Casimir bounds for a Heisenberg magnet on an infinite decorated chain of three sites per cell

Site i has spin sᵢ and spin vector Sᵢ (ħ = 1). H is the sum of h over all shifts of the site numbers by multiples of 3. Enclose the ground-state energy per cell, e₀, for
  (a) h = S₁·S₃ + 2S₂·S₃ + S₂·S₆ + 2S₃·S₅, with spin 1/2 on sites 1 and 3; 5/2 on site 2
  (b) h = 2S₁·S₃ + S₂·S₃ + 2S₂·S₆ + 2S₃·S₅, with spin 3/2 on sites 1 and 2; 1 on site 3
  (c) h = 5S₁·S₃ + S₂·S₃ + 2S₂·S₆ + S₃·S₅, with all spins 3/2

Bounds are rounded outwards (lower ones down, upper ones up). Percentages come from the rounded numbers as printed.

(a) Giving each term its own lowest eigenvalue, e₀ ≥ −19/2. Larger blocks can do better, and the addition of angular momenta solves some of them. Translates of a term count as the same term.

If the spins of two groups of sites add up to p ≥ q, the scalar product of their spin vectors is at least −q(p + 1). Allowing stars (a site with some of its neighbours), write h as the sum of the left sides in
  S₃·(S₂ + S₅) ≥ −(1/2)·6 = −3
  S₆·(S₂ + S₄ + S₅ + S₈) ≥ −(1/2)·9 = −9/2
The shared terms add up: 1 + 1 = 2 for S₂·S₃, S₃·S₅. So e₀ ≥ −15/2 = −7.5. Allowing bipartite blocks (two groups with every bond between them) gains nothing.

For an upper bound, take the state, repeated every six sites, with
  S₅ + S₈ (spin 5) and S₆ + S₉ (spin 1) coupled to spin 4 up, with scalar product −6 and ⟨S₅ᶻ⟩ = ⟨S₈ᶻ⟩ = 12/5, ⟨S₆ᶻ⟩ = ⟨S₉ᶻ⟩ = −2/5
  S₁ᶻ = S₄ᶻ = 1/2
In a group of sites at its largest spin p, Sᵢ acts as sᵢ/p times the group's spin, and an inner bond gives sᵢsⱼ. The moments follow from a rule: if spins p and q are coupled to total spin S with Sᶻ = S, the first has the mean z component [S(S+1) + p(p+1) − q(q+1)]/(2S + 2). A bond between separate factors of the state gives ⟨Sᵢᶻ⟩⟨Sⱼᶻ⟩. Two cells give e₀ ≤ [(1/2)·(−2/5) + 2·(−3/2) + (12/5)·(−2/5) + 2·(−2/5)·(12/5) + (1/2)·(−2/5) + 2·(−3/2) − 3/2 + 2·(−3/2)]/2 = −6.89.

Hence −7.5 ≤ e₀ ≤ −6.89, a gap of 8.9% of the trial energy's depth below the spectrum's mean (at 0). A ring of 9 sites gives −7.377 (uncertified).

(b) Term by term, e₀ ≥ −35/2.

Allowing stars, write h as the sum of the left sides in
  S₆·(S₂ + S₄ + S₈) ≥ −1·(11/2) = −11/2
  S₆·(S₂ + S₄ + S₅ + S₈) ≥ −1·7 = −7
Here 1 + 1 = 2 for S₂·S₆, S₁·S₃, S₃·S₅. So e₀ ≥ −25/2 = −12.5. Allowing bipartite blocks gains nothing.

For an upper bound, take the state, repeated every six sites, with
  S₁ + S₂ + S₅ (spin 9/2) and S₃ coupled to spin 7/2 up, with scalar product −11/2 and ⟨S₁ᶻ⟩ = ⟨S₂ᶻ⟩ = ⟨S₅ᶻ⟩ = 77/54, ⟨S₃ᶻ⟩ = −7/9
  S₄ᶻ = 3/2, S₆ᶻ = −1
Two cells give e₀ ≤ [2·(−11/6) − 11/6 + 2·(77/54)·(−1) + 2·(−11/6) + 2·(3/2)·(−1) + (77/54)·(−1) + 2·(77/54)·(−7/9) + 2·(−1)·(77/54)]/2 = −2614/243 ≤ −10.7572.

Hence −12.5 ≤ e₀ ≤ −10.7572, a gap of 16% of the trial energy's depth below the spectrum's mean (at 0).

(c) Term by term, e₀ ≥ −135/4.

Allowing stars, write h as the sum of the left sides in
  3S₁·S₃ ≥ −3·(3/2)·(5/2) = −45/4
  S₆·(S₂ + S₄) ≥ −(3/2)·4 = −6
  S₆·(S₂ + S₄ + S₅ + S₈) ≥ −(3/2)·7 = −21/2
Here 3 + 1 + 1 = 5 for S₁·S₃; 1 + 1 = 2 for S₂·S₆. So e₀ ≥ −111/4 = −27.75. Allowing bipartite blocks gains nothing.

For an upper bound, take the state, repeated every three sites, with
  S₂ + S₄ (spin 3) and S₆ coupled to spin 3/2 up, with scalar product −6 and ⟨S₂ᶻ⟩ = ⟨S₄ᶻ⟩ = 6/5, ⟨S₆ᶻ⟩ = −9/10
This gives ⟨h⟩ = 5·(−3) + (6/5)·(−9/10) + 2·(−3) + (−9/10)·(6/5) = −23.16.

Hence −27.75 ≤ e₀ ≤ −23.16, a gap of 20% of the trial energy's depth below the spectrum's mean (at 0).